# A lower bound from local energies: one C–H σ bond and one N=O bond of nitrosomethane

Nitrosomethane (CH₃NO, SMILES CN=O). Bond lengths in Å: N–O 1.21; C–H5 1.09. We keep 6 electrons in 6 atom-centred combinations of RHF/6-31G* orbitals, and freeze the other 18. They are 1 = sp(C→H5), 2 = s(H5), 3 = sp(N→O), 4 = sp(O→N), 5 = p(N), 6 = p(O). Only the Coulomb integrals (pp|qq) and the larger exchange integrals (pq|pq) are kept, and the mean field of the others is included in h. Off-diagonal elements of h that are smaller than 20 millihartree are dropped.

H = Σ h_pq E_pq + ½ Σ (pq|rs) (E_pq E_rs − δ_qr E_ps), where E_pq = a†_p↑ a_q↑ + a†_p↓ a_q↓. It is defined by these rounded integrals, in units of 10 millihartree, with h_pq = h_qp and (pq|rs) = (qp|rs) = (rs|pq). Any others are zero.
h11 = −206, h22 = −169, h33 = −298, h44 = −326, h55 = −262, h66 = −276, h12 = −40, h13 = 5, h15 = −9, h34 = −69, h56 = −17
(11|11) = 80, (11|22) = 50, (11|33) = 31, (11|44) = 24, (11|55) = 32, (11|66) = 22, (22|22) = 82, (22|33) = 23, (22|44) = 18, (22|55) = 24, (22|66) = 17, (33|33) = 97, (33|44) = 63, (33|55) = 74, (33|66) = 48, (44|44) = 110, (44|55) = 47, (44|66) = 81, (55|55) = 75, (55|66) = 39, (66|66) = 80
(35|35) = 8, (46|46) = 8

Proved bounds are rounded outwards, and the gaps between them come from the printed numbers. Means, estimates and other approximate numbers below are rounded one at a time, so a list of them can miss its exact total in the last digit, and one that shows as zero may just be small. The bounds and gains that are used to compare choices come from unrounded coefficients, so a proof with rounded ones can differ from them. Choices that are combined are tuned again together, so their gains do not simply add.

The aim is to bound the lowest energy E with three up and three down electrons from below, using only a guess at the sizes of the ground state's amplitudes.

## A trial state

For an upper bound use a Gutzwiller state ψ. Start from the determinant with these molecular orbitals, given as unnormalized combinations of orbitals 1 to 6:
two electrons in each of (50, 50, −2, 1, 6, −2), (0, 1, 40, 50, 0, 0) and (0, −1, 0, 0, 13, 25)
Expand it in occupations of the original orbitals, and multiply each term by g_p for every doubly occupied p, with g = (0.95, 0.7, 0.95, 0.8, 0.9, 0.4).
Let z1 be the number of electrons in orbital 1 minus one, m1 its up electrons minus its down electrons, and so on. Summing exactly over the determinants of ψ gives, after rounding,
⟨z⟩ ≈ (0.11, −0.12, −0.12, 0.12, −0.12, 0.13)
⟨z²⟩ ≈ (0.41, 0.41, 0.44, 0.44, 0.29, 0.29)
The off-diagonal elements of h contribute −245.116 to its energy and the rest of H −916.536, both rounded up, so E ≤ −1161.65.

## One square for each pair of determinants

Choose any positive number u_I for each determinant I. If H connects I and J by the element t, take the vector v = u_J |I⟩ ± u_I |J⟩, with the sign of t. The nonnegative operator |t| v v†/(u_I u_J) has that same element, and has |t| u_J/u_I and |t| u_I/u_J on its diagonal. Subtracting one of these for every such pair leaves a diagonal operator, with the values
e_I = H_II − Σ_J |H_IJ| u_J/u_I, summed over J ≠ I.
So E is at least the lowest of these local energies, which is Barta's inequality. The off-diagonal elements of H are the h_pq, for an electron that moves between p and q, and the exchange integrals (pq|pq), for two opposite spins that change places or a pair that moves. Measure the local energies from −960, the lowest H_II, and write a determinant by what each orbital holds.

Taking every u = 1 gives Gershgorin's bound.

The lowest local energies are those of these determinants, and of any with the same sum:
|↑↓↓↑↓↑⟩: 0 − 2·69 − 2·40 − 2·17 − 2·9 − 2·5 = −280
|↑↓↑↓↓↑⟩: 16 − 2·69 − 2·40 − 2·17 − 2·9 − 2·8 = −270
|↑↓↓↑↑↓⟩: 16 − 2·69 − 2·40 − 2·17 − 2·8 − 2·5 = −262
So E ≥ −960 − 280 = −1240. The mean local energy, weighted by u², is about −92.46.
That mean is the energy of u itself when the signs are ignored, so no choice of u can give a bound above it.

## Improving the guess

Raising u for a determinant raises its own local energy and lowers its neighbours'. So u should grow where the local energy is lowest. Take u to be a product of factors g^f, like a Jastrow factor, where each f is a simple function of the occupations. These are the families to try:
- each orbital's charge: z1, z2, z3, z4, z5, z6
- Gutzwiller factors: z1², z2², z3², z4², z5², z6²
- spins across the strong hops: m1 m2, m3 m4
- charges across the strong hops: z1 z2, z3 z4
- both ends of a strong hop charged: z1² z2², z3² z4²
- other pairs of charges: z1 z5, z3 z5, z3 z6, z4 z5, z4 z6, z5 z6
- other coupled spins: m1 m3, m1 m5, m3 m5, m4 m6, m5 m6
A family is promising if it accounts for much of the variation in the local energy. So each round shows the share of its variance, weighted by u², that a least-squares fit gains from the family. But the bound depends only on the lowest local energies, so a family helps only if it tells those determinants from their neighbours. The last column is the lowest local energy with that family added, when all the g are tuned to make it highest (computed, not proved). We take the best by that column, for up to four rounds. After each choice we tune the g with a preference for values near 1, round them, and then adjust them in steps of 0.01 to raise the bound. That preference, as well as the rounding, can leave the bound below the value in the table.

## Round 1

| family | share of the variance | lowest local energy |
| --- | --- | --- |
| each orbital's charge | 10% | −280.0 |
| Gutzwiller factors | 13% | −253.1 |
| spins across the strong hops | 28% | −255.0 |
| charges across the strong hops | 39% | −259.0 |
| both ends of a strong hop charged | 2% | −258.9 |
| other pairs of charges | 6% | −267.4 |
| other coupled spins | 5% | −258.7 |

Take Gutzwiller factors. Tuning, rounding and adjusting the g gives
u = 0.71^(z1²) · 1.26^(z2²) · 0.92^(z3²) · 1.04^(z4²) · 0.93^(z5²) · 0.98^(z6²)

The lowest local energies are those of these determinants, and of any with the same sum, where the ratios are shown rounded:
|↑↓↓↑↓↑⟩: 0 − 138·0.9568 − 80·0.8946 − 34·0.9114 − 18·0.6603 − 10·0.6532 ≈ −253.01
|200220⟩: 49 − 138·1.04515 − 80·1.11782 − 34·1.09721 − 16·1.00000 − 10·1.53092 ≈ −253.27
|202002⟩: 61 − 138·1.04515 − 80·1.11782 − 34·1.09721 − 18·1.51446 − 16·1.00000 ≈ −253.22
So E ≥ −960 − 253.28 = −1213.28. The mean local energy, weighted by u², is about −88.83.

## Round 2

| family | share of the variance | lowest local energy |
| --- | --- | --- |
| each orbital's charge | 11% | −249.8 |
| spins across the strong hops | 22% | −243.0 |
| charges across the strong hops | 45% | −237.9 |
| both ends of a strong hop charged | 4% | −239.8 |
| other pairs of charges | 7% | −238.4 |
| other coupled spins | 7% | −243.3 |

Take charges across the strong hops. Tuning, rounding and adjusting the g gives
u = 0.52^(z1²) · 0.51^(z2²) · 0.83^(z3²) · 0.44^(z4²) · 0.82^(z5²) · 1.02^(z6²) · 0.31^(z1 z2) · 0.39^(z3 z4)

The lowest local energies are those of these determinants, and of any with the same sum, where the ratios are shown rounded:
|↑↓↓↑↓↑⟩: 0 − 138·0.9364 − 80·0.8555 − 34·0.8364 − 18·0.4264 − 10·0.4316 ≈ −238.09
|20↑↓↑↓⟩: 20 − 138·0.9364 − 80·1.1689 − 34·0.8364 − 9·0.4888 − 5·0.4948 ≈ −238.05
|20↑↓↓↑⟩: 36 − 138·0.9364 − 80·1.1689 − 34·0.8364 − 16·1.0000 − 9·0.4888 − 5·0.4948 ≈ −238.05
So E ≥ −960 − 238.1 = −1198.1. The mean local energy, weighted by u², is about −133.66.

## Round 3

| family | share of the variance | lowest local energy |
| --- | --- | --- |
| each orbital's charge | 9% | −234.7 |
| spins across the strong hops | 50% | −232.2 |
| both ends of a strong hop charged | 0% | −232.6 |
| other pairs of charges | 6% | −231.3 |
| other coupled spins | 18% | −231.2 |

Take other coupled spins. Tuning, rounding and adjusting the g gives
u = 0.57^(z1²) · 0.5^(z2²) · 0.67^(z3²) · 0.49^(z4²) · 1.42^(z5²) · 1.76^(z6²) · 0.32^(z1 z2) · 0.34^(z3 z4) · 0.99^(m1 m3) · 0.98^(m1 m5) · 1.02^(m3 m5) · 1.02^(m4 m6) · 0.35^(m5 m6)

The lowest local energies are those of these determinants, and of any with the same sum, where the ratios are shown rounded:
|↑↑↑↓↓↓⟩: 8 − 138·0.9753 − 8·7.9992 − 18·2.3350 ≈ −232.62
|↑↑↓↑↓↓⟩: 8 − 138·0.9559 − 8·8.1633 − 18·2.1997 − 10·0.3633 ≈ −232.45
|↑0↑2↓↓⟩: 44 − 69·1.38116 − 9·7.29686 − 8·7.99918 − 40·1.12848 − 9·0.74720 ≈ −232.83
So E ≥ −960 − 232.83 = −1192.83. The mean local energy, weighted by u², is about −154.98.

## Round 4

| family | share of the variance | lowest local energy |
| --- | --- | --- |
| each orbital's charge | 10% | −224.9 |
| spins across the strong hops | 41% | −228.1 |
| both ends of a strong hop charged | 1% | −229.0 |
| other pairs of charges | 8% | −226.0 |

Take each orbital's charge. Tuning, rounding and adjusting the g gives
u = 0.53^(z1²) · 0.44^(z2²) · 0.66^(z3²) · 0.54^(z4²) · 1.74^(z5²) · 1.37^(z6²) · 0.28^(z1 z2) · 0.38^(z3 z4) · 0.99^(m1 m3) · 0.97^(m1 m5) · 1.02^(m3 m5) · 1.02^(m4 m6) · 0.37^(m5 m6) · 0.98^(z1) · 0.88^(z2) · 1.05^(z3) · 1.1^(z4) · 1.01^(z5) · 1.03^(z6)

The lowest local energies are those of these determinants, and of any with the same sum, where the ratios are shown rounded:
|↑↓0220⟩: 28 − 69·1.0280 − 69·1.0076 − 40·0.9275 − 40·0.7479 − 17·1.1920 − 17·1.1215 − 9·0.2956 − 5·0.3269 − 8·0.1561 − 8·0.1266 ≈ −225.36
|202002⟩: 61 − 138·1.11699 − 80·1.07817 − 34·1.11176 − 18·0.32259 − 8·0.16469 − 8·0.13361 ≈ −225.39
|020220⟩: 69 − 138·1.0178 − 80·1.3371 − 34·1.1562 − 18·0.3037 − 8·0.1561 − 8·0.1266 ≈ −225.46
So E ≥ −960 − 225.47 = −1185.47. The mean local energy, weighted by u², is about −156.93.

## Where the slack is

The bound is about 23.82 below the upper bound. In ψ the squares account for 6.64 of that, and local energies above the lowest for 17.17. Rounding accounts for the remaining 0.01. A perfect u would make all the local energies equal, and give about −1163.82 (computed, not proved), which is the lowest energy if every off-diagonal element of H is made negative. That is E itself, to these digits, so the fermions' signs cost nothing here.

## Result

So −1185.47 ≤ E ≤ −1161.65 is proved for this Hamiltonian. The window is 23.82 wide (about 238 millihartree). Diagonalizing in floating point gives E ≈ −1163.82, which isn't part of the proof.

# The same method for 6 electrons in 6 orbitals of nitrosomethane with its N–O bond stretched to 2.85 Å

Nitrosomethane (CH₃NO, SMILES CN=O), with its N–O bond stretched from 1.21 to 2.85 Å. Its heavy atoms lie in the xy plane. Bond lengths in Å: C–H5 1.09. We keep 6 electrons in 6 atom-centred combinations of RHF/6-31G* orbitals, and freeze the other 18. They are 1 = sp(C→H5), 2 = s(H5), 3 = p(N), 4 = pz(O), 5 = pz(N), 6 = p(O). Only the Coulomb integrals (pp|qq) and the larger exchange integrals (pq|pq) are kept, and the mean field of the others is included in h. Off-diagonal elements of h that are smaller than 20 millihartree are dropped.

H = Σ h_pq E_pq + ½ Σ (pq|rs) (E_pq E_rs − δ_qr E_ps), where E_pq = a†_p↑ a_q↑ + a†_p↓ a_q↓. It is defined by these rounded integrals, in units of 10 millihartree, with h_pq = h_qp and (pq|rs) = (qp|rs) = (rs|pq). Any others are zero.
h11 = −190, h22 = −159, h33 = −204, h44 = −199, h55 = −204, h66 = −201, h12 = −40, h13 = 6, h15 = −10, h36 = 3
(11|11) = 79, (11|22) = 49, (11|33) = 32, (11|44) = 14, (11|55) = 32, (11|66) = 14, (22|22) = 82, (22|33) = 24, (22|44) = 12, (22|55) = 24, (22|66) = 12, (33|33) = 67, (33|44) = 19, (33|55) = 63, (33|66) = 20, (44|44) = 80, (44|55) = 18, (44|66) = 72, (55|55) = 73, (55|66) = 19, (66|66) = 80
(35|35) = 3, (46|46) = 4

The aim is to bound the lowest energy E with three up and three down electrons from below, using only a guess at the sizes of the ground state's amplitudes.

## A trial state

For an upper bound use a Gutzwiller state ψ. Start from the determinant with these molecular orbitals, given as unnormalized combinations of orbitals 1 to 6:
two electrons in each of (48, 50, −14, 3, 28, −14), (14, 13, −44, 44, 11, 50) and (4, 4, −22, 50, −22, 1)
Expand it in occupations of the original orbitals, and multiply each term by g_p for every doubly occupied p, with g = (1, 0.7, 0.1, 0.05, 0.1, 0.05).
Summing exactly over the determinants of ψ gives, after rounding,
⟨z⟩ ≈ (0.10, −0.11, 0.00, 0.00, 0.00, 0.00)
⟨z²⟩ ≈ (0.42, 0.42, 0.01, 0.01, 0.01, 0.01)
The off-diagonal elements of h contribute −80.253 to its energy and the rest of H −726.918, both rounded up, so E ≤ −807.17.

## One square for each pair of determinants

The off-diagonal elements of H are the h_pq, for an electron that moves between p and q, and the exchange integrals (pq|pq), for two opposite spins that change places or a pair that moves. Measure the local energies from −740, the lowest H_II, and write a determinant by what each orbital holds.

Taking every u = 1 gives Gershgorin's bound.

The lowest local energies are those of these determinants, and of any with the same sum:
|↑↓↓↑↓↑⟩: 0 − 2·40 − 2·10 − 2·6 − 2·3 = −118
|↑↓↑↑↓↓⟩: 7 − 2·40 − 2·10 − 3·3 − 4 = −106
|↑↓↑↓↓↑⟩: 7 − 2·40 − 2·10 − 4 − 3 = −100
So E ≥ −740 − 118 = −858. The mean local energy, weighted by u², is about 3.73.

## Improving the guess

Take u to be a product of factors g^f, like a Jastrow factor, where each f is a simple function of the occupations. These are the families to try:
- each orbital's charge: z1, z2, z3, z4, z5, z6
- Gutzwiller factors: z1², z2², z3², z4², z5², z6²
- spins across the strong hops: m1 m2
- charges across the strong hops: z1 z2
- both ends of a strong hop charged: z1² z2²
- other pairs of charges: z1 z3, z1 z5, z2 z3, z2 z5, z3 z5, z4 z6
- other coupled spins: m1 m3, m1 m5, m3 m5, m3 m6, m4 m6
The last column is the lowest local energy with that family added, when all the g are tuned to make it highest (computed, not proved).

## Round 1

| family | share of the variance | lowest local energy |
| --- | --- | --- |
| each orbital's charge | 8% | −118.0 |
| Gutzwiller factors | 23% | −94.8 |
| spins across the strong hops | 11% | −99.2 |
| charges across the strong hops | 23% | −103.8 |
| both ends of a strong hop charged | 3% | −103.8 |
| other pairs of charges | 46% | −96.5 |
| other coupled spins | 4% | −99.3 |

Take Gutzwiller factors. Tuning, rounding and adjusting the g gives
u = 0.71^(z1²) · 1.25^(z2²) · 0.61^(z3²) · 1.1^(z5²) · 0.82^(z6²)

The lowest local energies are those of these determinants, and of any with the same sum, where the ratios are shown rounded:
|↑↓↓↑↓↑⟩: 0 − 80·0.8875 − 20·0.7810 − 12·0.4331 − 6·0.5002 ≈ −94.82
|200↑2↓⟩: 34 − 80·1.1268 − 12·2.3089 − 7·1.0000 − 3·1.3443 ≈ −94.88
|200022⟩: 42 − 80·1.12676 − 12·2.30894 − 6·1.99920 − 7·1.00000 ≈ −94.84
So E ≥ −740 − 94.89 = −834.89. The mean local energy, weighted by u², is about 3.11.

## Round 2

| family | share of the variance | lowest local energy |
| --- | --- | --- |
| each orbital's charge | 9% | −89.8 |
| spins across the strong hops | 8% | −86.1 |
| charges across the strong hops | 27% | −85.8 |
| both ends of a strong hop charged | 1% | −80.6 |
| other pairs of charges | 51% | −82.3 |
| other coupled spins | 2% | −88.4 |

Take both ends of a strong hop charged. Tuning, rounding and adjusting the g gives
u = 0.35^(z1²) · 0.33^(z2²) · 0.64^(z3²) · 0.8^(z5²) · 0.79^(z6²) · 7.55^(z1² z2²)

The lowest local energies are those of these determinants, and of any with the same sum, where the ratios are shown rounded:
|↑↓↓↑↓↑⟩: 0 − 80·0.872 − 20·0.280 − 6·0.506 − 12·0.224 ≈ −81.08
|0↑↑↓2↓⟩: 42 − 20·3.571 − 40·0.943 − 6·1.829 − 6·0.506 ≈ −81.15
|0↑↓↓2↑⟩: 46 − 20·3.571 − 40·0.943 − 6·1.829 − 4·1.000 − 6·0.506 ≈ −81.15
So E ≥ −740 − 81.15 = −821.15. The mean local energy, weighted by u², is about −13.51.

## Round 3

| family | share of the variance | lowest local energy |
| --- | --- | --- |
| each orbital's charge | 5% | −75.9 |
| spins across the strong hops | 12% | −78.9 |
| charges across the strong hops | 44% | −79.8 |
| other pairs of charges | 62% | −77.5 |
| other coupled spins | 5% | −77.9 |

Take each orbital's charge. Tuning, rounding and adjusting the g gives
u = 0.36^(z1²) · 0.29^(z2²) · 0.63^(z3²) · 0.74^(z5²) · 0.79^(z6²) · 7.7^(z1² z2²) · 0.94^(z1) · 0.83^(z2) · 1.13^(z3) · 1.05^(z4) · 1.01^(z5) · 1.06^(z6)

The lowest local energies are those of these determinants, and of any with the same sum, where the ratios are shown rounded:
|20↑↓↑↓⟩: 19 − 80·1.0984 − 10·0.2868 − 6·0.2732 − 3·0.5306 − 3·0.4669 ≈ −76.37
|20↑↑↓↓⟩: 26 − 80·1.0984 − 7·1.0000 − 10·0.2868 − 6·0.2732 − 3·0.5306 − 3·0.4669 ≈ −76.37
|↑022↓0⟩: 46 − 40·1.096 − 10·2.204 − 6·3.660 − 10·1.909 − 6·1.885 − 4·1.019 ≈ −76.32
So E ≥ −740 − 76.38 = −816.38. The mean local energy, weighted by u², is about −15.63.

## Round 4

| family | share of the variance | lowest local energy |
| --- | --- | --- |
| spins across the strong hops | 12% | −74.1 |
| charges across the strong hops | 43% | −75.1 |
| other pairs of charges | 61% | −72.9 |
| other coupled spins | 4% | −73.1 |

Take other pairs of charges. Tuning, rounding and adjusting the g gives
u = 0.48^(z1²) · 0.39^(z2²) · 0.63^(z3²) · 0.69^(z5²) · 0.37^(z6²) · 4.29^(z1² z2²) · 0.95^(z1) · 0.83^(z2) · 1.05^(z3) · 1.19^(z4) · 0.96^(z5) · 1.07^(z6) · 1.31^(z1 z3) · 1.27^(z1 z5) · 1.58^(z2 z3) · 1.57^(z2 z5) · 1.22^(z3 z5) · 0.3^(z4 z6)

The lowest local energies are those of these determinants, and of any with the same sum, where the ratios are shown rounded:
|↑022↓0⟩: 46 − 40·1.297 − 6·4.673 − 10·1.866 − 6·2.072 − 10·0.671 − 4·0.808 ≈ −74.95
|022↑0↓⟩: 57 − 80·1.4608 − 12·0.5555 − 4·1.0000 − 3·0.8782 − 3·0.6054 ≈ −74.98
|020↑↓2⟩: 95 − 80·1.719 − 6·5.077 − 10·0.197 ≈ −74.95
So E ≥ −740 − 74.99 = −814.99. The mean local energy, weighted by u², is about −38.47.

## Where the slack is

The bound is about 7.82 below the upper bound. In ψ the squares account for 3.46 of that, and local energies above the lowest for 4.36. A perfect u would give about −809.02 (computed, not proved), which is the lowest energy if every off-diagonal element of H is made negative. The rest of the way to E is the price of ignoring the signs, which can't all be favourable around every loop of moves.

## Result

So −814.99 ≤ E ≤ −807.17 is proved for this Hamiltonian. The window is 7.82 wide (about 78 millihartree). Diagonalizing in floating point gives E ≈ −808.83, which isn't part of the proof.

# The same method for 6 electrons in 6 orbitals of the molecule C=[SiH][SiH]=C with its C4–H10 bond stretched to 2.25 Å

The molecule C₂H₆Si₂ (SMILES C=[SiH][SiH]=C, with its heavy atoms numbered from the left), with its C4–H10 bond stretched from 1.08 to 2.25 Å. Bond lengths in Å: Si3–C4 1.76; Si3–H8 1.47. We keep 6 electrons in 6 atom-centred combinations of RHF/6-31G orbitals, and freeze the other 40. They are 1 = sp(C4→H10), 2 = s(H10), 3 = sp(Si3→H8), 4 = s(H8), 5 = p(Si3), 6 = p(C4). Only the Coulomb integrals (pp|qq) and the larger exchange integrals (pq|pq) are kept, and the mean field of the others is included in h. Off-diagonal elements of h that are smaller than 30 millihartree are dropped.

H = Σ h_pq E_pq + ½ Σ (pq|rs) (E_pq E_rs − δ_qr E_ps), where E_pq = a†_p↑ a_q↑ + a†_p↓ a_q↓. It is defined by these rounded integrals, in units of 10 millihartree, with h_pq = h_qp and (pq|rs) = (qp|rs) = (rs|pq). Any others are zero.
h11 = −189, h22 = −138, h33 = −167, h44 = −165, h55 = −154, h66 = −183, h12 = −8, h13 = 10, h14 = −4, h34 = −31, h56 = −10
(11|11) = 63, (11|22) = 28, (11|33) = 24, (11|44) = 18, (11|55) = 24, (11|66) = 53, (22|22) = 63, (22|33) = 14, (22|44) = 11, (22|55) = 15, (22|66) = 23, (33|33) = 49, (33|44) = 39, (33|55) = 38, (33|66) = 25, (44|44) = 81, (44|55) = 28, (44|66) = 18, (55|55) = 38, (55|66) = 25, (66|66) = 59
(16|16) = 4, (35|35) = 5

The aim is to bound the lowest energy E with three up and three down electrons from below, using only a guess at the sizes of the ground state's amplitudes.

## A trial state

For an upper bound use a Gutzwiller state ψ. Start from the determinant with these molecular orbitals, given as unnormalized combinations of orbitals 1 to 6:
two electrons in each of (21, 50, −3, 2, 0, 0), (−3, 3, 38, 50, 0, 0) and (0, 0, 0, 0, 22, 25)
Expand it in occupations of the original orbitals, and multiply each term by g_p for every doubly occupied p, with g = (0.85, 0.2, 1, 0.65, 0.55, 0.6).
Summing exactly over the determinants of ψ gives, after rounding,
⟨z⟩ ≈ (−0.06, 0.04, −0.04, 0.06, −0.09, 0.09)
⟨z²⟩ ≈ (0.17, 0.15, 0.40, 0.40, 0.26, 0.26)
The off-diagonal elements of h contribute −91.658 to its energy and the rest of H −595.834, both rounded up, so E ≤ −687.49.

## One square for each pair of determinants

The off-diagonal elements of H are the h_pq, for an electron that moves between p and q, and the exchange integrals (pq|pq), for two opposite spins that change places or a pair that moves. Measure the local energies from −622, the lowest H_II, and write a determinant by what each orbital holds.

Taking every u = 1 gives Gershgorin's bound.

The lowest local energies are those of these determinants, and of any with the same sum:
|↑↓↓↑↓↑⟩: 0 − 2·31 − 4·10 − 2·8 = −118
|↑↓↑↓↑↓⟩: 4 − 2·31 − 2·10 − 2·8 − 3·4 = −106
|↑↓↓↑↑↓⟩: 9 − 2·31 − 4·10 − 2·8 − 5 − 4 = −118
So E ≥ −622 − 118 = −740. The mean local energy, weighted by u², is about −23.49.

## Improving the guess

Take u to be a product of factors g^f, like a Jastrow factor, where each f is a simple function of the occupations. These are the families to try:
- each orbital's charge: z1, z2, z3, z4, z5, z6
- Gutzwiller factors: z1², z2², z3², z4², z5², z6²
- spins across the strong hops: m1 m3, m3 m4, m5 m6
- charges across the strong hops: z1 z3, z3 z4, z5 z6
- both ends of a strong hop charged: z1² z3², z3² z4², z5² z6²
- other pairs of charges: z1 z2, z1 z5, z1 z6, z3 z5, z3 z6, z4 z5
- other coupled spins: m1 m2, m1 m4, m1 m6, m3 m5
The last column is the lowest local energy with that family added, when all the g are tuned to make it highest (computed, not proved).

## Round 1

| family | share of the variance | lowest local energy |
| --- | --- | --- |
| each orbital's charge | 2% | −118.0 |
| Gutzwiller factors | 33% | −93.3 |
| spins across the strong hops | 20% | −91.6 |
| charges across the strong hops | 27% | −100.8 |
| both ends of a strong hop charged | 7% | −97.7 |
| other pairs of charges | 20% | −109.8 |
| other coupled spins | 7% | −98.6 |

Take spins across the strong hops. Tuning, rounding and adjusting the g gives
u = 0.93^(m1 m3) · 0.85^(m3 m4) · 0.59^(m5 m6)

The lowest local energies are those of these determinants, and of any with the same sum, where the ratios are shown rounded:
|↑↓↓↑↓↑⟩: 0 − 82·0.7905 − 16·0.9300 − 20·0.5900 ≈ −91.50
|↑↓02↓↑⟩: 23 − 31·1.265 − 31·1.094 − 30·1.000 − 20·0.590 ≈ −91.93
|↑↓0202⟩: 45 − 31·1.2650 − 31·1.0941 − 20·1.6949 − 30·1.0000 ≈ −92.03
So E ≥ −622 − 92.04 = −714.04. The mean local energy, weighted by u², is about −30.74.

## Round 2

| family | share of the variance | lowest local energy |
| --- | --- | --- |
| each orbital's charge | 2% | −89.9 |
| Gutzwiller factors | 25% | −85.2 |
| charges across the strong hops | 41% | −87.9 |
| both ends of a strong hop charged | 2% | −88.3 |
| other pairs of charges | 16% | −86.0 |
| other coupled spins | 9% | −84.3 |

Take other coupled spins. Tuning, rounding and adjusting the g gives
u = 1.15^(m1 m3) · 0.85^(m3 m4) · 0.71^(m5 m6) · 0.72^(m1 m2) · 1.21^(m1 m4) · 1.03^(m1 m6) · 1.02^(m3 m5)

The lowest local energies are those of these determinants, and of any with the same sum, where the ratios are shown rounded:
|↑↑↓↓↑↓⟩: 9 − 20·2.3887 − 8·2.3419 − 20·0.7459 − 4·1.8829 − 5·0.9227 ≈ −84.57
|↑↓02↓↑⟩: 23 − 31·1.2626 − 31·1.0962 − 20·0.6990 − 20·0.6893 − 10·0.6853 ≈ −84.74
|022002⟩: 65 − 62·1.17647 − 20·1.40845 − 16·1.38889 − 20·0.86957 − 9·1.00000 ≈ −84.72
So E ≥ −622 − 84.75 = −706.75. The mean local energy, weighted by u², is about −33.86.

## Round 3

| family | share of the variance | lowest local energy |
| --- | --- | --- |
| each orbital's charge | 2% | −83.7 |
| Gutzwiller factors | 12% | −82.6 |
| charges across the strong hops | 37% | −81.9 |
| both ends of a strong hop charged | 1% | −83.1 |
| other pairs of charges | 27% | −80.8 |

Take other pairs of charges. Tuning, rounding and adjusting the g gives
u = 1.19^(m1 m3) · 0.85^(m3 m4) · 0.64^(m5 m6) · 0.78^(m1 m2) · 1.25^(m1 m4) · 1.04^(m1 m6) · 1.02^(m3 m5) · 1.46^(z1 z2) · 1.5^(z1 z5) · 1.22^(z1 z6) · 1.16^(z3 z5) · 1.16^(z3 z6) · 1.01^(z4 z5)

The lowest local energies are those of these determinants, and of any with the same sum, where the ratios are shown rounded:
|0↑02↓2⟩: 35 − 31·1.39200 − 31·1.33795 − 8·1.22000 − 10·0.82147 − 4·1.34560 − 4·1.25128 − 4·0.76128 ≈ −81.04
|↑↓0202⟩: 45 − 31·1.24815 − 31·1.13120 − 10·1.64125 − 10·1.51743 − 10·0.95902 − 8·0.65686 − 8·0.43452 − 4·0.64074 ≈ −81.23
|022002⟩: 65 − 62·1.16482 − 20·1.25825 − 16·1.52239 − 20·0.99787 − 4·0.70406 − 5·0.32379 ≈ −81.13
So E ≥ −622 − 81.24 = −703.24. The mean local energy, weighted by u², is about −28.17.

## Round 4

| family | share of the variance | lowest local energy |
| --- | --- | --- |
| each orbital's charge | 2% | −79.0 |
| Gutzwiller factors | 17% | −73.1 |
| charges across the strong hops | 14% | −74.8 |
| both ends of a strong hop charged | 1% | −75.1 |

Take Gutzwiller factors. Tuning, rounding and adjusting the g gives
u = 0.98^(m1 m3) · 0.55^(m3 m4) · 0.67^(m5 m6) · 0.72^(m1 m2) · 1.02^(m1 m4) · 1.06^(m1 m6) · 1.03^(m3 m5) · 0.42^(z1 z2) · 0.92^(z1 z5) · 0.71^(z1 z6) · 1.03^(z3 z5) · 1.12^(z3 z6) · 0.91^(z4 z5) · 0.56^(z1²) · 0.5^(z2²) · 1.47^(z3²) · 1.05^(z4²) · 0.82^(z5²) · 1.13^(z6²)

The lowest local energies are those of these determinants, and of any with the same sum, where the ratios are shown rounded:
|↑↓↑↓↓↑⟩: 5 − 62·0.9101 − 20·0.6033 − 16·0.4713 − 8·0.2286 − 5·0.1414 ≈ −73.57
|↑↑↑↓↓↓⟩: 9 − 62·0.910 − 4·4.655 − 8·0.496 − 5·0.702 ≈ −73.52
|2↑0↓20⟩: 19 − 20·1.1432 − 10·2.2660 − 31·0.7219 − 9·0.9419 − 4·1.8289 − 8·0.6755 − 10·0.3415 ≈ −73.51
So E ≥ −622 − 73.57 = −695.57. The mean local energy, weighted by u², is about −50.15.

## Where the slack is

The bound is about 8.08 below the upper bound. In ψ the squares account for 4.11 of that, and local energies above the lowest for 3.96. Rounding accounts for the remaining 0.01. A perfect u would give about −689.78 (computed, not proved), which is the lowest energy if every off-diagonal element of H is made negative. The rest of the way to E is the price of ignoring the signs, which can't all be favourable around every loop of moves.

## Result

So −695.57 ≤ E ≤ −687.49 is proved for this Hamiltonian. The window is 8.08 wide (about 81 millihartree). Diagonalizing in floating point gives E ≈ −688.32, which isn't part of the proof.